Raising a lower bound with T1 and T2 operators, a few at a time: 4 electrons in 4 orbitals of [H₃C···H···CH₂CH₃]⁺ with H1 1.31 Å from C2 and 1.32 Å from C6

The reacting complex [H₃C···H···CH₂CH₃]⁺, with H1 1.31 Å from C2 and 1.32 Å from C6, in a straight line. Bond lengths in Å: C2–H4 1.08. We keep 4 electrons in 4 localized RHF/6-31G orbitals, and freeze the other 22. Filled in the mean field: 1 = σ(C2–H4), 2 = σ(C2–H1–C6). Empty: 3 = σ*(H1–C2), 4 = σ*(C2–H4).

Let a_p and b_p remove an up and a down electron from orbital p, and E_pq = a_p†a_q + b_p†b_q. Then H = Σ h_pq E_pq + ½ Σ (pq|rs) (E_pq E_rs − δ_qr E_ps) is defined by these rounded integrals, with h_pq = h_qp and (pq|rs) = (qp|rs) = (rs|pq). Any others are set to zero. That can drop small repulsion integrals, apart from their mean field, which we add to h. With that and the rounding, this H is only a model of the active space. Energies are in millihartree.
h11 = −2280, h22 = −2117, h33 = −1625, h44 = −1358, h12 = −99, h13 = 60, h14 = −121, h23 = 89, h24 = −34, h34 = 54
(11|11) = 697, (11|22) = 334, (11|33) = 469, (11|44) = 638, (22|22) = 577, (22|33) = 518, (22|44) = 320, (33|33) = 621, (33|44) = 449, (44|44) = 639
(12|12) = 12, (13|13) = 32, (14|14) = 157, (23|23) = 127, (24|24) = 9, (34|34) = 25
(11|12) = 9, (11|13) = −8, (11|14) = 5, (11|23) = −92, (11|24) = 24, (11|34) = −5, (22|12) = 19, (22|13) = −29, (22|14) = 62, (22|23) = 77, (22|24) = −3, (22|34) = −17, (33|12) = 19, (33|13) = −19, (33|14) = 113, (33|23) = −40, (33|34) = −2, (44|12) = 3, (44|13) = −3, (44|14) = −31, (44|23) = −87, (44|24) = 21
(12|13) = −17, (12|14) = 12, (12|23) = −5, (12|24) = 7, (12|34) = −13, (13|14) = −8, (13|24) = −12, (13|34) = 25, (14|23) = −34, (14|24) = −6, (14|34) = 2, (23|24) = −7, (23|34) = −7, (24|34) = −13

E₀ is the lowest energy of this finite-basis H for N↑ = 2 up and N↓ = 2 down electrons. Write u_p = a_p†a_p and d_p = b_p†b_p for the occupations. ⟨H⟩ is linear in the moments, the expectation values of normal-ordered products, which make up the reduced density matrices (RDMs). As H is real, we can take the state to be real, so that a product and its adjoint have the same moment. We also average every state over exchanging up and down, so that ⟨d1⟩ = ⟨u1⟩ and so on. Minimizing ⟨H⟩ over all values of the moments that meet a chosen set of necessary conditions is a semidefinite program, and gives a lower bound (the variational 2-RDM method, or bootstrap).

The N-representability conditions that we impose are:
- Sum rules: ⟨(N↑ − 2)X⟩ = ⟨(N↓ − 2)X⟩ = 0, where X is 1, a_p†a_q or b_p†b_q.
- The square O†O has ⟨O†O⟩ ≥ 0 for every real combination O of the operators in a chosen basis, so that their moment matrix ⟨A†B⟩ is positive semidefinite. It has a block for each way of changing N↑ and N↓, up to exchanging them: a†a (with b†b and 1), a†b, aa, ba, a†a†, a†b†, a and a†. Complete blocks give the P (pair), Q (hole pair) and G (particle–hole) conditions.

For a cubic operator O, the three-body terms cancel in the anticommutator {O†, O} = O†O + OO†, which we take as its square. So ⟨{O†, O}⟩ ≥ 0 is one more condition on the same moments (Erdahl). Cubic operators in the basis get blocks of their own, with entries ⟨{A†, B}⟩. The blocks are a†aa (with b†ba) and b†aa, which if complete give the T2 condition, and aaa and baa, which give T1.

This H is small enough to diagonalize, so we do that first. To make a trial state, we take the main kets of the exact lowest state, and optimize and round their amplitudes. This trial state, which we don't normalize, gives an upper bound. In its kets, pq creates the singlet pair a_p†b_q† + a_q†b_p†, and pp creates a_p†b_p†.
ψ = 1000|11 22⟩ − 90|22 44⟩ − 84|11 33⟩ + 18|14 23⟩ − 17|22 33⟩ − 12|11 23⟩ + 10|13 24⟩ + 8|33 44⟩ − 6|12 44⟩ + 6|22 34⟩ + 5|11 34⟩ − 5|14 22⟩ + 4|14 33⟩ − 3|11 44⟩ − 3|12 33⟩ + |23 44⟩
Its energy is U ≈ −6235.416, and its correlation energy, counted from its first ket, is 27. The orbitals hold 1.98, 1.98, 0.02 and 0.02 electrons. By the gap we mean U minus the lower bound, and by a gain or loss a rise or fall of the lower bound. We also use E₀ to judge our progress and decide when to stop.

We start with every linear and quadratic operator in the basis. The bound is then −6236.479.

At each step we look for single operators or small groups that would rule out the current minimizer, and shortlist them, mainly by cheap estimates that use ψ. We try each candidate by solving again, and keep the one that raises the bound most per operator. Those that we show or work through are picked afterwards: the winner, and a sample that favours large gains and violations. Choices are made before rounding, and ties or very near ties are broken arbitrarily. Gains, losses and computed bounds follow from the rounded gaps, so a very small gain or loss shows as zero. Moments, matrix entries, weights and other diagnostics are each rounded from unrounded values, so they can disagree in the last digits, or show as zero when small. Numbers are computed in floating point unless they are called proved. Proved bounds are rounded outwards, and the windows between them come from the printed numbers, as do percentages. By the minimizer we mean the optimal moments, taken near their analytic centre if they aren't unique.

The dual solution is a certificate: it writes ⟨H⟩ as the bound plus nonnegative terms, such as weighted squares. A term's slack is its value in ψ, so the slacks add up to the gap and show where the bound, or ψ, falls short. In a tight certificate, an operator's square can therefore have a large weight only if the operator nearly annihilates ψ. A certificate's split into squares isn't unique, so squares that we quote in different places can come from different splits. If a square averages to −v at the minimizer, forcing it up to zero should raise the bound by about kv²/2, where k is its stiffness. A new operator often gains more than that, since it allows other squares too. One extra solve gives the stiffness of every square: 1/k = gᵀ(∇²Φ)⁻¹g, where g is the gradient of that average with respect to the independent moments, and Φ = −μ Σ log det is the interior-point solver's barrier, summed over the blocks and scalar inequalities, at the central path's point with μ = gap/200.

Step 1. The gap is 1.063. We try 22 candidates, and show 10.
Terms with most slack, taking at most one from each block: the square of u4 + d4 + 0.99 u1 − 1.98 + … with weight 137 has 0.37.
The off-diagonal moments that lower the minimizer's energy most, relative to ψ, are ⟨a2†b2†b3a3⟩ = −0.0866 (−0.0833 in ψ; coefficient 254 in ⟨H⟩, counting every term with this moment), ⟨a1†b1†b4a4⟩ = −0.0909 (−0.0892 in ψ; coefficient 314 in ⟨H⟩), ⟨a1†b2†b3a4⟩ = 0.022 (0.018 in ψ; coefficient −136 in ⟨H⟩) and ⟨d2a1†a3⟩ = 0.0031 (0.0000 in ψ; coefficient −116 in ⟨H⟩).
add | lowest eigenvector of the enlarged matrix | eigenvalue −v | eigenvector's square in ψ | k | kv²/2 | gain
b1†a4a1, b2†a3a1 | b1†a4a1 + 0.2 b2†a3a1 | −0.00057 | 0.00015 | 1300000 | 0.21 | 0.190
b1†a4a1, b3†a2a1 | b1†a4a1 + 0.017 b3†a2a1 | −0.00029 | 0.00019 | 3200000 | 0.13 | 0.118
b1†a4a3, b3†a3a2 | b3†a3a2 − 0.017 b1†a4a3 | −0.00028 | 0.00020 | 3400000 | 0.13 | 0.133
b3†a3a2, b4†a3a1 | b3†a3a2 + 0.2 b4†a3a1 | −0.00055 | 0.00017 | 1300000 | 0.20 | 0.216
b3†a3a2, b4†a3a1, b4†a4a2 | 0.7 b3†a3a2 − 0.6 b4†a4a2 + 0.3 b4†a3a1 | −0.00084 | 0.00028 | 620000 | 0.22 | 0.268
b1a3a1, b2a4a1, b1a4a2 | 0.7 b1a4a2 + 0.6 b2a4a1 − 0.3 b1a3a1 | −0.00075 | 0.00026 | 560000 | 0.16 | 0.192
b4a3a1, b3a4a1, b4a4a2 | 0.7 b3a4a1 + 0.6 b4a3a1 − 0.3 b4a4a2 | −0.00084 | 0.00028 | 620000 | 0.22 | 0.268
b1a4a1, b3a4a3 | b1a4a1 + 0.023 b3a4a3 | −0.00030 | 0.00010 | 3300000 | 0.15 | 0.178
b3a4a1, b4a4a2 | b3a4a1 − 0.2 b4a4a2 | −0.00055 | 0.00017 | 1300000 | 0.20 | 0.216
b1a3a2, b2a4a2 | b1a3a2 − 0.2 b2a4a2 | −0.00057 | 0.00015 | 1300000 | 0.21 | 0.190
We keep b3†a3a2 and b4†a3a1. Since b4†a3a1 takes an electron from the nearly empty σ*(H1–C2), and its adjoint takes an electron from the nearly empty σ*(C2–H4), both nearly annihilate ψ, and its square averages to only 0.015 there. The new certificate has b4†a3a1 in the square of b3†a3a2 + 0.12 b4†a3a1, with weight 624.

Step 2. The gap is 0.847. We try 24 candidates, and show 8.
Slack in each block or other part of the certificate, leaving out any that rounds to zero: a†a 0.53, a†b 0.03, aa 0.02, ba 0.09, a†a† 0.03, a†b† 0.10, b†aa 0.05.
The minimizer has ⟨a1†b1†b3a3⟩ = −0.025 (−0.017 in ψ; coefficient 64 in ⟨H⟩) and ⟨u4⟩ = 0.00894 (0.00869 in ψ). For A = b1a4a1 and B = b3a4a3,
⟨{A†, A}⟩ = 1 − 2⟨u1⟩ − ⟨u4⟩ + ⟨u1u4⟩ + ⟨u1d1⟩ + ⟨u1d4⟩ = 0.00029
⟨{A†, B}⟩ = ⟨a1†b1†b3a3⟩ = −0.0255, ⟨{B†, B}⟩ = 1 − 2⟨u3⟩ − ⟨u4⟩ + ⟨u3u4⟩ + ⟨u3d3⟩ + ⟨u3d4⟩ = 0.98
So O = A + 0.03B has ⟨{O†, O}⟩ = −0.00036, against 0.00023 in ψ.
Adding b1a4a1 and b3a4a3 would give the enlarged matrix the lowest eigenvalue −0.00037, whose eigenvector's square has stiffness 2000000, which suggests a gain of 0.14. They gain 0.117, though neither helps alone.
Other candidates:
add | eigenvector | −v | in ψ | k | kv²/2 | gain
b1†a3a1, b1†a4a2 | 0.9 b1†a3a1 − 0.2 b1†a4a2 + 0.2 b3†a3a2 − 0.06 b4†a3a1 | −0.00060 | 0.00013 | 550000 | 0.10 | 0.127
b1†a4a1 | 0.9 b3†a3a2 − 0.4 b1†a4a1 + 0.1 b4†a3a1 | −0.000038 | 0.00011 | 9700000 | 0.007 | 0.013
b1†a3a2 | 0.9 b3†a3a2 − 0.4 b1†a3a2 + 0.1 b4†a3a1 | −0.000058 | 0.00012 | 1900000 | 0.003 | 0.008
b2†a2a1 | 0.9 b3†a3a2 + 0.3 b2†a2a1 + 0.1 b4†a3a1 | −0.000051 | 0.00010 | 3900000 | 0.005 | 0.012
b3†a4a1 | 0.8 b3†a4a1 + 0.6 b3†a3a2 + 0.2 b4†a3a1 | −0.00027 | 0.000060 | 1800000 | 0.066 | 0.086
b4†a4a2 | 0.9 b4†a4a2 − 0.3 b4†a3a1 − 0.3 b3†a3a2 | −0.00042 | 0.00024 | 410000 | 0.036 | 0.052
b1a2a1, b3a3a2 | b3a3a2 − 0.03 b1a2a1 | −0.00045 | 0.00013 | 2100000 | 0.21 | 0.239
We keep b1a2a1 and b3a3a2. To see why b3a3a2 and b1a2a1 go together, note that b3a3a2|22 33⟩ = −b1a2a1|11 22⟩. These kets have amplitudes −17 and 1000 in ψ, so they cancel in b3a3a2 − 0.017 b1a2a1. Its square averages to 0.000052 in ψ, against 0.00034 for b3a3a2 alone. The new certificate has b1a2a1 in the square of b3a3a2 − 0.021 b1a2a1, with weight 947, and its cross terms with b1a2a1 supply 39 of the coefficient 64 of ⟨a1†b1†b3a3⟩ in ⟨H⟩.

Step 3. The gap is 0.608. We try 35 candidates, and show 9.
Slack by part: a†a 0.37, a†b 0.03, aa 0.01, ba 0.02, a†a† 0.01, a†b† 0.05, b†aa 0.06, baa 0.06.
Terms with most slack: the square of u4 + d4 + 0.98 u1 − 1.99 + … with weight 121 has 0.19; the square of b3†a3a2 + 0.11 b4†a3a1 with weight 865 has 0.06; the square of b3a3a2 + … with weight 947 has 0.06.
(a) The minimizer has ⟨u3⟩ = 0.0084 (0.0080 in ψ) and ⟨u4⟩ = 0.00897 (0.00869 in ψ). For A = b4a3a1, B = b3a4a1, C = b1a4a3 and D = b4a4a2,
⟨{A†, A}⟩ = 1 − ⟨u1⟩ − ⟨u3⟩ − ⟨u4⟩ + ⟨u1u3⟩ + ⟨u1d4⟩ + ⟨u3d4⟩ = 0.00058
⟨{A†, B}⟩ = ⟨a3†b4†b3a4⟩ = 0.00028, ⟨{B†, B}⟩ = 1 − ⟨u1⟩ − ⟨u3⟩ − ⟨u4⟩ + ⟨u1u4⟩ + ⟨u1d3⟩ + ⟨u3d4⟩ = 0.00019
⟨{A†, C}⟩ = −⟨a1†b4†b1a4⟩ = −0.00034, ⟨{B†, C}⟩ = ⟨a1†b3†b1a3⟩ = −0.00025, ⟨{C†, C}⟩ = 1 − ⟨u1⟩ − ⟨u3⟩ − ⟨u4⟩ + ⟨u1d3⟩ + ⟨u1d4⟩ + ⟨u3u4⟩ = 0.0001
⟨{A†, D}⟩ = ⟨a1†a3†a4a2⟩ = 0.00343, ⟨{B†, D}⟩ = ⟨a1†b3†b4a2⟩ = 0.0017, ⟨{C†, D}⟩ = ⟨a1†b3†b2a4⟩ = −0.0012, ⟨{D†, D}⟩ = 1 − ⟨u2⟩ − 2⟨u4⟩ + ⟨u2u4⟩ + ⟨u2d4⟩ + ⟨u4d4⟩ = 0.0148
So O = A + 0.6B + 0.5C − 0.2D has ⟨{O†, O}⟩ = −0.00043, against 0.00023 in ψ.
Adding b4a3a1, b3a4a1, b4a4a2 and b1a4a3 would give eigenvalue −0.00054 and stiffness 1100000, so we expect 0.16. They gain 0.270.
(b) The minimizer has ⟨u3d3⟩ = 0.0079 (0.0073 in ψ). For A = b3†a3a2, B = b4†a3a1 and C = b2†a4a3,
⟨{A†, A}⟩ = ⟨u3⟩ + ⟨u2u3⟩ − ⟨u2d3⟩ − ⟨u3d3⟩ = 0.000188
⟨{A†, B}⟩ = −⟨a1†b3†b4a2⟩ = −0.00167, ⟨{B†, B}⟩ = ⟨u4⟩ + ⟨u1u3⟩ − ⟨u1d4⟩ − ⟨u3d4⟩ = 0.0148
⟨{A†, C}⟩ = ⟨a2†b2†b4a3⟩ = 0.0070, ⟨{B†, C}⟩ = ⟨a1†b2†b4a4⟩ = 0.009, ⟨{C†, C}⟩ = ⟨u2⟩ − ⟨u2d3⟩ − ⟨u2d4⟩ + ⟨u3u4⟩ = 0.98
So O = A + 0.1B − 0.01C has ⟨{O†, O}⟩ = −0.000058, against 0.000064 in ψ.
Adding b2†a4a3 would give eigenvalue −0.000064 and stiffness 18000000, so we expect 0.037. It gains 0.042.
Gains from other candidates: b1†a2a1 → 0.004; b3†a4a1 → 0.053; b3†a4a1 and b4†a4a2 → 0.110; b4†a4a2 → 0.010; b4a3a1, b3a4a1 and b1a4a3 → 0.163; b1a4a1 → 0.008; b4a4a1 → 0.054.
We keep b4a3a1, b3a4a1, b4a4a2 and b1a4a3. Since b4a4a2 takes an electron from the nearly empty σ*(C2–H4), and its adjoint puts an electron into the nearly full σ(C2–H1–C6), both nearly annihilate ψ, and its square averages to only 0.015 there. The new certificate has b4a4a2 in the square of b3a4a1 + 0.92 b3a3a2 + 0.37 b4a3a1 + 0.34 b1a4a3 − 0.2 b4a4a2 + …, with weight 441, and its cross terms with b4a4a2 supply −61 of the coefficient −136 of ⟨a1†b3†b2a4⟩ in ⟨H⟩.

Step 4. The gap is 0.338. We try 38 candidates, and show 7.
Slack by part: a†a 0.202, a†b 0.017, aa 0.010, ba 0.017, a†a† 0.010, a†b† 0.033, baa 0.049.
Terms with most slack: the square of a1†a4 + b1†b4 + 0.75 a2†a3 + 0.89 + … with weight 240 has 0.12; the square of b3a4a1 + 0.59 b3a3a2 + 0.28 b4a3a1 + 0.22 b1a4a3 + … with weight 398 has 0.036.
(a) The minimizer has ⟨u3⟩ = 0.0084 (0.0080 in ψ) and ⟨a1†b3†b2a2⟩ = 0.0012 (0.0000 in ψ; coefficient −20 in ⟨H⟩). For A = b1a4a3, B = b3a4a1 and C = b2a4a2,
⟨{A†, A}⟩ = 1 − ⟨u1⟩ − ⟨u3⟩ − ⟨u4⟩ + ⟨u1d3⟩ + ⟨u1d4⟩ + ⟨u3u4⟩ = 0.00017
⟨{A†, B}⟩ = ⟨a1†b3†b1a3⟩ = −0.00016, ⟨{B†, B}⟩ = 1 − ⟨u1⟩ − ⟨u3⟩ − ⟨u4⟩ + ⟨u1u4⟩ + ⟨u1d3⟩ + ⟨u3d4⟩ = 0.00036
⟨{A†, C}⟩ = ⟨a1†b3†b2a2⟩ = 0.00116, ⟨{B†, C}⟩ = ⟨a1†b3†b2a2⟩ = 0.0012, ⟨{C†, C}⟩ = 1 − 2⟨u2⟩ − ⟨u4⟩ + ⟨u2u4⟩ + ⟨u2d2⟩ + ⟨u2d4⟩ = 0.015
So O = A + 0.7B − 0.1C has ⟨{O†, O}⟩ = −0.00013, against 0.00022 in ψ.
Adding b2a4a2 would give eigenvalue −0.00017 and stiffness 1000000, so we expect 0.014. It gains 0.032.
(b) The minimizer has ⟨u3d3⟩ = 0.00758 (0.00733 in ψ) and ⟨a1†b3†b4a2⟩ = 0.0023 (0.0017 in ψ; coefficient −52 in ⟨H⟩). For A = b3†a3a2, B = b4†a3a1 and C = b2†a4a3,
⟨{A†, A}⟩ = ⟨u3⟩ + ⟨u2u3⟩ − ⟨u2d3⟩ − ⟨u3d3⟩ = 0.000357
⟨{A†, B}⟩ = −⟨a1†b3†b4a2⟩ = −0.00228, ⟨{B†, B}⟩ = ⟨u4⟩ + ⟨u1u3⟩ − ⟨u1d4⟩ − ⟨u3d4⟩ = 0.0147
⟨{A†, C}⟩ = ⟨a2†b2†b4a3⟩ = 0.0064, ⟨{B†, C}⟩ = ⟨a1†b2†b4a4⟩ = 0.007, ⟨{C†, C}⟩ = ⟨u2⟩ − ⟨u2d3⟩ − ⟨u2d4⟩ + ⟨u3u4⟩ = 0.98
So O = A + 0.16B − 0.01C has ⟨{O†, O}⟩ = −0.000049, against 0.000093 in ψ.
Adding b2†a4a3 would give eigenvalue −0.000054 and stiffness 13000000, so we expect 0.019. It gains 0.018.
Gains from other candidates: b2a2a1 → 0.024; b2a2a1, b3a3a1 and b3a4a2 → 0.093; b3a2a1, b1a3a2 and b3a4a2 → 0.042; b2a3a1 → 0.010; b3a4a3 → 0.029.
We keep b2a4a2, which takes three electrons from σ(C2–H1–C6) and σ*(C2–H4). The new certificate has b2a4a2 in the square of b3a4a1 + 0.98 b3a3a2 + 0.3 b1a4a3 − 0.03 b2a4a2 + …, with weight 520.

Step 5. The gap is 0.306. We try 32 candidates, and show 9.
The minimizer has ⟨u3⟩ = 0.00831 (0.00802 in ψ) and ⟨u4⟩ = 0.00890 (0.00869 in ψ). For A = b3a4a1, B = b2a3a1, C = b2a4a2 and D = b4a4a2,
⟨{A†, A}⟩ = 1 − ⟨u1⟩ − ⟨u3⟩ − ⟨u4⟩ + ⟨u1u4⟩ + ⟨u1d3⟩ + ⟨u3d4⟩ = 0.000354
⟨{A†, B}⟩ = ⟨a2†b3†b4a3⟩ = −0.000006, ⟨{B†, B}⟩ = 1 − ⟨u1⟩ − ⟨u2⟩ − ⟨u3⟩ + ⟨u1u3⟩ + ⟨u1d2⟩ + ⟨u2d3⟩ = 0.00096
⟨{A†, C}⟩ = ⟨a1†b3†b2a2⟩ = 0.00037, ⟨{B†, C}⟩ = ⟨a1†a3†a4a2⟩ = 0.00352, ⟨{C†, C}⟩ = 1 − 2⟨u2⟩ − ⟨u4⟩ + ⟨u2u4⟩ + ⟨u2d2⟩ + ⟨u2d4⟩ = 0.0145
⟨{A†, D}⟩ = ⟨a1†b3†b4a2⟩ = 0.00224, ⟨{B†, D}⟩ = 0, ⟨{C†, D}⟩ = −⟨a2†a4⟩ + ⟨d2a2†a4⟩ + ⟨d4a2†a4⟩ = 0.00007, ⟨{D†, D}⟩ = 1 − ⟨u2⟩ − 2⟨u4⟩ + ⟨u2u4⟩ + ⟨u2d4⟩ + ⟨u4d4⟩ = 0.0146
So O = A + 0.6B − 0.2C − 0.15D has ⟨{O†, O}⟩ = −0.000060, against 0.00022 in ψ.
Adding b2a3a1 would give eigenvalue −0.000079 and stiffness 450000, so we expect 0.001. It gains 0.003.
Other candidates:
add | eigenvector | −v | in ψ | k | kv²/2 | gain
b2†a4a3 | b3†a3a2 + 0.2 b4†a3a1 − 0.008 b2†a4a3 | −0.000056 | 0.000076 | 11000000 | 0.017 | 0.015
b2a2a1, b3a3a1 | 0.6 b3a4a1 + 0.6 b4a3a1 − 0.4 b3a3a2 − 0.3 b4a4a2 + … | −0.00025 | 0.00011 | 1400000 | 0.044 | 0.062
b4a2a1 | 0.7 b4a2a1 − 0.5 b4a3a1 − 0.4 b3a4a1 − 0.3 b3a3a2 + … | −0.00016 | 0.000069 | 550000 | 0.007 | 0.010
b1a3a1 | 0.8 b4a3a1 − 0.4 b1a4a3 + 0.3 b3a4a1 + 0.1 b1a3a1 + … | −0.00012 | 0.00018 | 2100000 | 0.015 | 0.021
b4a4a1 | 0.7 b3a3a2 + 0.5 b4a4a1 − 0.4 b4a3a1 − 0.3 b3a4a1 + … | −0.00010 | 0.00012 | 1100000 | 0.006 | 0.018
b1a3a2 | 0.7 b1a3a2 − 0.7 b3a3a2 − 0.1 b2a4a2 − 0.08 b4a3a1 + … | −0.00015 | 0.000063 | 310000 | 0.003 | 0.004
b1a4a2 | 0.7 b4a3a1 + 0.5 b1a4a2 − 0.4 b1a4a3 − 0.2 b4a4a2 + … | −0.00012 | 0.000052 | 2200000 | 0.016 | 0.022
b3a4a2 | 0.7 b3a4a1 + 0.5 b4a3a1 + 0.4 b1a4a3 + 0.2 b3a4a2 + … | −0.000018 | 0.00014 | 5800000 | 0.001 | 0.003
We keep b2a2a1 and b3a3a1.

Step 6. The gap is 0.244. We try 23 candidates, and show 11.
Terms with most slack: the square of a1†a4 + b1†b4 + 0.67 a2†a3 + 0.76 + … with weight 271 has 0.09; the square of b3a4a1 + 0.5 b3a3a2 + 0.41 b1a4a3 + 0.4 b4a3a1 + … with weight 512 has 0.020.
(a) The minimizer has ⟨d3a1†a4⟩ = −0.0009 (−0.0005 in ψ; coefficient 452 in ⟨H⟩) and ⟨a1†a4⟩ = −0.00484 (−0.00505 in ψ; coefficient −484 in ⟨H⟩). For A = b2†a2a1, B = b1†a3a2 and C = b4†a3a2,
⟨{A†, A}⟩ = ⟨u2⟩ + ⟨u1u2⟩ − ⟨u1d2⟩ − ⟨u2d2⟩ = 0.00017
⟨{A†, B}⟩ = ⟨a1†b1†b3a2⟩ = −0.000214, ⟨{B†, B}⟩ = ⟨u1⟩ − ⟨u1d2⟩ − ⟨u1d3⟩ + ⟨u2u3⟩ = 0.00031
⟨{A†, C}⟩ = ⟨a1†b4†b2a3⟩ = 0.00013, ⟨{B†, C}⟩ = ⟨a1†a4⟩ − ⟨d2a1†a4⟩ − ⟨d3a1†a4⟩ = 0.00012, ⟨{C†, C}⟩ = ⟨u4⟩ + ⟨u2u3⟩ − ⟨u2d4⟩ − ⟨u3d4⟩ = 0.00038
So O = A + 0.8B − 0.5C has ⟨{O†, O}⟩ = −0.00011, against 0.00010 in ψ.
Adding b1†a3a2, b2†a2a1 and b4†a3a2 would give eigenvalue −0.00021 and stiffness 640000, so we expect 0.014. They gain 0.017, though none of them helps alone.
(b) The minimizer has ⟨u3⟩ = 0.00836 (0.00802 in ψ) and ⟨a1†a3†a4a2⟩ = 0.0034 (0.0030 in ψ; coefficient 84 in ⟨H⟩). For A = b4a3a1, B = b4a4a2, C = b1a3a1 and D = b2a2a1,
⟨{A†, A}⟩ = 1 − ⟨u1⟩ − ⟨u3⟩ − ⟨u4⟩ + ⟨u1u3⟩ + ⟨u1d4⟩ + ⟨u3d4⟩ = 0.000934
⟨{A†, B}⟩ = ⟨a1†a3†a4a2⟩ = 0.003425, ⟨{B†, B}⟩ = 1 − ⟨u2⟩ − 2⟨u4⟩ + ⟨u2u4⟩ + ⟨u2d4⟩ + ⟨u4d4⟩ = 0.01469
⟨{A†, C}⟩ = −⟨a1†a4⟩ + ⟨d1a1†a4⟩ + ⟨d3a1†a4⟩ = −0.00139, ⟨{B†, C}⟩ = 0, ⟨{C†, C}⟩ = 1 − 2⟨u1⟩ − ⟨u3⟩ + ⟨u1u3⟩ + ⟨u1d1⟩ + ⟨u1d3⟩ = 0.0146
⟨{A†, D}⟩ = ⟨a2†b2†b4a3⟩ = 0.0051, ⟨{B†, D}⟩ = −⟨a1†b2†b4a4⟩ = −0.0062, ⟨{C†, D}⟩ = ⟨a1†b3†b2a2⟩ = 0.000, ⟨{D†, D}⟩ = 1 − ⟨u1⟩ − 2⟨u2⟩ + ⟨u1u2⟩ + ⟨u1d2⟩ + ⟨u2d2⟩ = 0.98
So O = A − 0.24B + 0.1C − 0.007D has ⟨{O†, O}⟩ = −0.000040, against 0.000092 in ψ.
Adding b1a3a1 would give eigenvalue −0.00010 and stiffness 3600000, so we expect 0.018. It gains 0.033.
Gains from other candidates: b1†a2a1 and b2†a3a2 → 0.005; b3a2a1 → 0.014; b4a2a1 → 0.018; b2a3a1 → 0.001; b1a4a1 → 0.007; b1a4a1, b2a4a1 and b3a4a3 → 0.038; b2a3a2 → 0.020; b1a4a2 → 0.030; b3a4a2 → 0.009.
We keep b1a3a1, which takes three electrons from σ(C2–H4) and σ*(H1–C2).

Step 7. The gap is 0.211. We try 22 candidates, and show 8.
add | eigenvector | −v | in ψ | k | kv²/2 | gain
b1†a2a1, b2†a3a2 | 0.8 b1†a2a1 − 0.6 b2†a3a2 + 0.3 b3†a3a2 + … | −0.00019 | 0.000032 | 1100000 | 0.020 | 0.011
b1†a3a1, b1†a4a2 | 0.7 b3†a3a2 + 0.7 b1†a3a1 − 0.2 b1†a4a2 + 0.04 b4†a3a1 | −0.00013 | 0.000077 | 920000 | 0.008 | 0.005
b3a2a1 | 0.8 b3a2a1 + 0.4 b3a3a2 + 0.4 b4a3a1 − 0.1 b3a4a1 + … | −0.00017 | 0.000015 | 560000 | 0.008 | 0.023
b2a3a1 | 0.6 b2a3a1 + 0.5 b1a4a3 + 0.5 b3a4a1 − 0.2 b3a3a2 + … | −0.000082 | 0.000047 | 460000 | 0.002 | 0.002
b2a4a1 | 0.6 b2a4a1 − 0.6 b1a4a3 − 0.4 b3a4a1 − 0.05 b1a3a1 + … | −0.00021 | 0.000035 | 1200000 | 0.026 | 0.038
b2a3a2 | 0.8 b3a3a2 + 0.6 b2a3a2 − 0.2 b3a4a1 − 0.1 b1a4a3 + … | −0.00011 | 0.000055 | 3800000 | 0.023 | 0.037
b1a4a2 | 0.6 b1a4a2 − 0.6 b3a4a1 + 0.4 b3a3a2 − 0.3 b1a4a3 + … | −0.00024 | 0.000036 | 950000 | 0.027 | 0.025
b2a4a3 | 0.8 b2a4a3 + 0.4 b3a4a1 + 0.4 b1a4a3 − 0.08 b3a3a1 + … | −0.000068 | 0.000051 | 1900000 | 0.004 | 0.006
We keep b2a4a1, which takes three electrons from σ(C2–H4), σ(C2–H1–C6) and σ*(C2–H4). The new certificate has b2a4a1 in the square of b3a4a1 + 0.57 b3a3a2 − 0.34 b2a4a1 + 0.22 b1a4a3 + …, with weight 533, and its cross terms with b2a4a1 supply all of the coefficient −368 of ⟨d1a2†a3⟩ in ⟨H⟩.

Step 8. The gap is 0.173. We try 23 candidates, and show 11.
Terms with most slack: the square of a2†a3 + b2†b3 − 0.29 a1†a4 − 0.29 b1†b4 + … with weight 361 has 0.040; the square of b1a4a3 − 0.89 b4a3a1 + 0.35 b3a3a2 + 0.32 b3a4a1 + … with weight 445 has 0.017.
(a) The minimizer has ⟨a1†a4⟩ = −0.0055 (−0.0051 in ψ; coefficient −484 in ⟨H⟩) and ⟨u3d3⟩ = 0.00756 (0.00733 in ψ). For A = b3†a4a3, B = b4†a4a1 and C = b1†a4a1,
⟨{A†, A}⟩ = ⟨u3⟩ + ⟨u3u4⟩ − ⟨u3d3⟩ − ⟨u3d4⟩ = 0.00019
⟨{A†, B}⟩ = −⟨a1†b3†b4a3⟩ = 0.000210, ⟨{B†, B}⟩ = ⟨u4⟩ + ⟨u1u4⟩ − ⟨u1d4⟩ − ⟨u4d4⟩ = 0.00029
⟨{A†, C}⟩ = −⟨a1†b3†b1a3⟩ = 0.00014, ⟨{B†, C}⟩ = ⟨a1†a4⟩ − ⟨d1a1†a4⟩ − ⟨d4a1†a4⟩ = −0.00013, ⟨{C†, C}⟩ = ⟨u1⟩ + ⟨u1u4⟩ − ⟨u1d1⟩ − ⟨u1d4⟩ = 0.00036
So O = A − 0.8B − 0.6C has ⟨{O†, O}⟩ = −0.00012, against 0.00013 in ψ.
Adding b1†a4a1, b3†a4a3 and b4†a4a1 would give eigenvalue −0.00011 and stiffness 820000, so we expect 0.005. They gain 0.009, though none of them helps alone.
(b) The minimizer has ⟨u3⟩ = 0.00831 (0.00802 in ψ). For A = b3a2a1, B = b2a4a2, C = b2a2a1 and D = b1a2a1,
⟨{A†, A}⟩ = 1 − ⟨u1⟩ − ⟨u2⟩ − ⟨u3⟩ + ⟨u1u2⟩ + ⟨u1d3⟩ + ⟨u2d3⟩ = 0.000191
⟨{A†, B}⟩ = −⟨a1†b3†b2a4⟩ = 0.00108, ⟨{B†, B}⟩ = 1 − 2⟨u2⟩ − ⟨u4⟩ + ⟨u2u4⟩ + ⟨u2d2⟩ + ⟨u2d4⟩ = 0.015
⟨{A†, C}⟩ = −⟨a2†a3⟩ + ⟨d1a2†a3⟩ + ⟨d2a2†a3⟩ = −0.0130, ⟨{B†, C}⟩ = ⟨a1†a4⟩ − ⟨u2a1†a4⟩ − ⟨d2a1†a4⟩ = 0.004, ⟨{C†, C}⟩ = 1 − ⟨u1⟩ − 2⟨u2⟩ + ⟨u1u2⟩ + ⟨u1d2⟩ + ⟨u2d2⟩ = 0.98
⟨{A†, D}⟩ = −⟨a1†a3⟩ + ⟨d1a1†a3⟩ + ⟨d2a1†a3⟩ = 0.0056, ⟨{B†, D}⟩ = −⟨a1†b1†b4a2⟩ = 0, ⟨{C†, D}⟩ = −⟨a1†a2⟩ + ⟨d1a1†a2⟩ + ⟨d2a1†a2⟩ = 0.00, ⟨{D†, D}⟩ = 1 − 2⟨u1⟩ − ⟨u2⟩ + ⟨u1u2⟩ + ⟨u1d1⟩ + ⟨u1d2⟩ = 0.98
So O = A − 0.07B + 0.01C − 0.006D has ⟨{O†, O}⟩ = −0.000086, against 0.000049 in ψ.
Adding b3a2a1 would give eigenvalue −0.00014 and stiffness 540000, so we expect 0.005. It gains 0.035.
Gains from other candidates: b2†a2a1 and b4†a3a2 → 0.002; b4a2a1 → 0.015; b2a3a1 → 0.003; b1a4a1 → 0.005; b1a4a1, b4a4a1 and b3a4a3 → 0.048; b2a3a2 → 0.015; b3a4a2 → 0.015; b2a4a3 → 0.017; b3a4a3 → 0.020.
We keep b3a2a1, which takes three electrons from σ(C2–H4), σ(C2–H1–C6) and σ*(H1–C2). Note that b3a2a1|11 23⟩ = b2a2a1|11 22⟩. These kets have amplitudes −12 and 1000 in ψ, so they cancel in b3a2a1 + 0.012 b2a2a1. Its square averages to 0.00012 in ψ, against 0.00027 for b3a2a1 alone. The new certificate has b3a2a1 in the square of b3a2a1 − 0.09 b2a4a2 + 0.06 b1a4a3 + 0.03 b3a3a2 + 0.013 b2a2a1 − 0.004 b1a2a1 + …, with weight 694, and its cross terms with b3a2a1 supply 45 of the coefficient 240 of ⟨a1†a3⟩ in ⟨H⟩.

Step 9. The gap is 0.138. We try 22 candidates, and show 6.
Slack by part: a†a 0.050, a†b 0.022, aa 0.003, ba 0.003, a†a† 0.003, a†b† 0.018, baa 0.039.
add | eigenvector | −v | in ψ | k | kv²/2 | gain
b1†a4a2, b4†a4a3 | b4†a4a3 − 0.08 b1†a4a2 − 0.08 b4†a3a1 − 0.05 b3†a3a2 | −0.000076 | 0.0000060 | 2100000 | 0.006 | 0.007
b1a4a1 | 0.6 b1a4a1 + 0.6 b1a4a3 − 0.5 b4a3a1 + 0.2 b3a4a1 + … | −0.00015 | 0.000055 | 390000 | 0.004 | 0.009
b1a3a2 | 0.6 b1a3a2 − 0.5 b4a3a1 − 0.5 b3a3a2 + 0.3 b1a4a3 + … | −0.000093 | 0.000021 | 490000 | 0.002 | 0.006
b1a4a2, b3a4a2 | 0.7 b3a4a2 − 0.6 b1a4a2 + 0.3 b3a4a1 − 0.2 b2a4a1 + … | −0.00021 | 0.000003 | 680000 | 0.015 | 0.025
b2a4a3 | 0.7 b2a4a3 − 0.6 b2a4a1 + 0.4 b1a4a3 − 0.06 b3a3a1 + … | −0.00015 | 0.000006 | 960000 | 0.011 | 0.015
b3a4a3 | 0.8 b2a4a1 − 0.4 b3a4a1 − 0.3 b1a4a3 − 0.012 b3a4a3 + … | −0.000064 | 0.000017 | 8700000 | 0.018 | 0.021
We keep b3a4a3, which takes three electrons from σ*(H1–C2) and σ*(C2–H4).

Step 10. The gap is 0.117. We try 22 candidates.
Terms with most slack: the square of a2†a3 + b2†b3 − 0.8 a1†a4 − 0.8 b1†b4 + … with weight 151 has 0.027; the square of a1†b4 + 0.2 a1†b1 + 0.13 a4†b4 − 0.09 a1†b3 + … with weight 919 has 0.020; the square of b4a3a1 + 0.71 b3a2a1 − 0.32 b2a4a1 − 0.27 b4a4a2 + … with weight 518 has 0.013.
As a check, we then solve for each operator not yet in block baa, with these gains: b4a2a1 → 0.010; b2a3a1 → 0.010; b1a4a1 → 0.013; b4a4a1 → 0.011; b1a3a2 → 0.006; b2a3a2 → 0.003; b4a3a2 → 0.010; b1a4a2 → 0.007; b3a4a2 → 0.019; b2a4a3 → 0.014; b4a4a3 → 0.003.
The best of these is also the best of our candidates. We keep b3a4a2, which takes three electrons from σ(C2–H1–C6), σ*(H1–C2) and σ*(C2–H4).

Step 11. The gap is 0.098. We try 17 candidates, and show 7.
The minimizer has ⟨a2†a3⟩ = −0.0115 (−0.0109 in ψ; coefficient 356 in ⟨H⟩). For A = b4a2a1, B = b4a3a1, C = b3a3a2 and D = b4a4a2,
⟨{A†, A}⟩ = 1 − ⟨u1⟩ − ⟨u2⟩ − ⟨u4⟩ + ⟨u1u2⟩ + ⟨u1d4⟩ + ⟨u2d4⟩ = 0.000171
⟨{A†, B}⟩ = −⟨a2†a3⟩ + ⟨u1a2†a3⟩ + ⟨d4a2†a3⟩ = −0.000104, ⟨{B†, B}⟩ = 1 − ⟨u1⟩ − ⟨u3⟩ − ⟨u4⟩ + ⟨u1u3⟩ + ⟨u1d4⟩ + ⟨u3d4⟩ = 0.00081
⟨{A†, C}⟩ = −⟨a1†b4†b3a3⟩ = −0.000058, ⟨{B†, C}⟩ = ⟨a1†b4†b3a2⟩ = 0.000326, ⟨{C†, C}⟩ = 1 − ⟨u2⟩ − 2⟨u3⟩ + ⟨u2u3⟩ + ⟨u2d3⟩ + ⟨u3d3⟩ = 0.00033
⟨{A†, D}⟩ = ⟨a1†a4⟩ − ⟨u2a1†a4⟩ − ⟨d4a1†a4⟩ = −0.001098, ⟨{B†, D}⟩ = ⟨a1†a3†a4a2⟩ = 0.00311, ⟨{C†, D}⟩ = ⟨a3†b3†b4a4⟩ = 0.00180, ⟨{D†, D}⟩ = 1 − ⟨u2⟩ − 2⟨u4⟩ + ⟨u2u4⟩ + ⟨u2d4⟩ + ⟨u4d4⟩ = 0.01511
So O = A − 0.7B − 0.6C + 0.3D has ⟨{O†, O}⟩ = −0.000077, against 0.000085 in ψ.
Adding b4a2a1 would give eigenvalue −0.000094 and stiffness 830000, so we expect 0.004. It gains 0.010.
Gains from other candidates: b1†a2a1, b1†a3a2 and b2†a2a1 → 0.000; b1†a3a2, b2†a2a1 and b4†a3a2 → 0.002; b1a4a1 → 0.009; b1a3a2 → 0.006; b4a3a2 → 0.008; b1a4a2 → 0.008.
We keep b4a2a1, which takes three electrons from σ(C2–H4), σ(C2–H1–C6) and σ*(C2–H4).

With 17 operators added, the bound is −6235.504 and the gap is 0.088. We stop here, because little is left to gain in this way.

To judge what completing one block would gain, we can add up kv²/2 over the negative eigenvectors that it would have at the last minimizer:
block | lowest eigenvalue | Σ kv²/2 | gain
a†aa | −0.00030 | 0.25 | 0.065
b†aa | −0.00021 | 0.051 | 0.032
aaa | 0 | 0 | 0.000
baa | −0.00021 | 0.051 | 0.032
Completing every cubic block would leave a gap of 0.023.

To see which of the first 10 choices still matter, we take each out of the final basis in turn:
operators | gain when added | loss if removed now
b3†a3a2, b4†a3a1 | 0.216 | 0.000
b1a2a1, b3a3a2 | 0.239 | 0.237
b4a3a1, b3a4a1, b4a4a2, b1a4a3 | 0.270 | 0.274
b2a4a2 | 0.032 | 0.017
b2a2a1, b3a3a1 | 0.062 | 0.134
b1a3a1 | 0.033 | 0.008
b2a4a1 | 0.038 | 0.040
b3a2a1 | 0.035 | 0.014
b3a4a3 | 0.021 | 0.021
b3a4a2 | 0.019 | 0.019

A cheaper search takes the candidate with the highest score per operator at each step, without trying the others. Let −v be the lowest eigenvalue that the candidate's block would have at the minimizer, and s the average in ψ of that eigenvector's square. From the same start, each score picks up to 13 operators, and stops sooner if it finds no candidate that fits. These are its picks, and the gap after each:
By the violation v: b1†a4a1 and b2†a3a1 → 0.873; b4†a3a1 and b4†a4a2 → 0.758; b1†a3a2 → 0.627; b3†a4a3 → 0.591; b2†a4a2 → 0.512; b3†a2a1 → 0.324; b3†a3a2 → 0.300; b2†a4a3 → 0.283; b4†a3a2 → 0.256; b4†a2a1 → 0.226; b4†a4a3 → 0.176.
By the relative violation v/(v + s): b3†a3a2 and b4†a4a2 → 1.025; b4†a3a1 → 0.795; b2†a3a2 → 0.764; b1†a2a1 → 0.742; b3†a4a1 → 0.491; b1†a3a1 → 0.423; b1†a4a3 → 0.300; b2†a2a1 → 0.262; b3†a3a1 → 0.253; b4†a3a2 → 0.215; b3†a2a1 → 0.201; b4†a4a1 → 0.180.
By their product v²/(v + s): b1†a4a1 and b2†a3a1 → 0.873; b1†a3a2 → 0.783; b2†a4a2 → 0.676; b3†a4a3 → 0.562; b3†a2a1 → 0.348; b3†a3a2, b4†a3a1 and b4†a4a2 → 0.300; b2†a4a3 → 0.283; b4†a3a2 → 0.256; b4†a4a3 → 0.240; b2†a3a2 → 0.202.
By the estimate kv²/2, capped at gap × v/(v + s): b3†a4a1, b3†a3a2 and b4†a3a1 → 0.761; b1†a4a3 → 0.492; b4†a4a2 → 0.440; b1†a2a1 → 0.338; b2†a4a3 → 0.314; b3†a4a2 → 0.279; b2†a2a1 → 0.245; b1†a3a1 → 0.202; b4†a4a3 → 0.148; b3†a2a1 → 0.129; b3†a3a1 → 0.111.
The search above left 0.173 after 13 operators.

The sum-of-squares certificate for the conditions that we chose, rounded to rational numbers and verified in exact arithmetic, proves E₀ ≥ −6235.505. These are some of its main squares:
weight | operator | slack
894 | a1†b4 + 0.16 a1†b1 − 0.09 a4†b1 + 0.09 a4†b4 + … | 0.015
715 | a2†b2† + 0.08 a3†b3† + 0.08 a1†b2† + 0.08 a2†b1† + … | 0.006
1299 | b3a3a2 + 0.07 b3a3a1 + 0.04 b1a4a3 − 0.03 b4a4a2 + … | 0.002
918 | b3a4a2 − 0.29 b4a3a1 − 0.19 b3a3a1 + 0.06 b3a4a1 + … | 0.002
686 | b1a4a3 + 0.69 b4a2a1 − 0.19 b4a3a1 + 0.18 b4a4a2 + … | 0.011
556 | b3a4a1 − 0.38 b2a4a1 − 0.15 b4a4a2 − 0.1 b4a2a1 + … | 0.006
Note that a2†b2†|11 33⟩ = a3†b3†|11 22⟩. These kets have amplitudes −84 and 1000 in ψ, so they cancel in a2†b2† + 0.084 a3†b3†. Its square averages to 0.000084 in ψ, against 0.0071 for a2†b2† alone.

With the trial state, we have proved −6235.505 ≤ E₀ ≤ −6235.416, a window of 0.089, or 0.33% of ψ's correlation energy. Our earlier diagonalization gave E₀ ≈ −6235.440, so the lower bound is off by 0.065 and the upper by 0.024.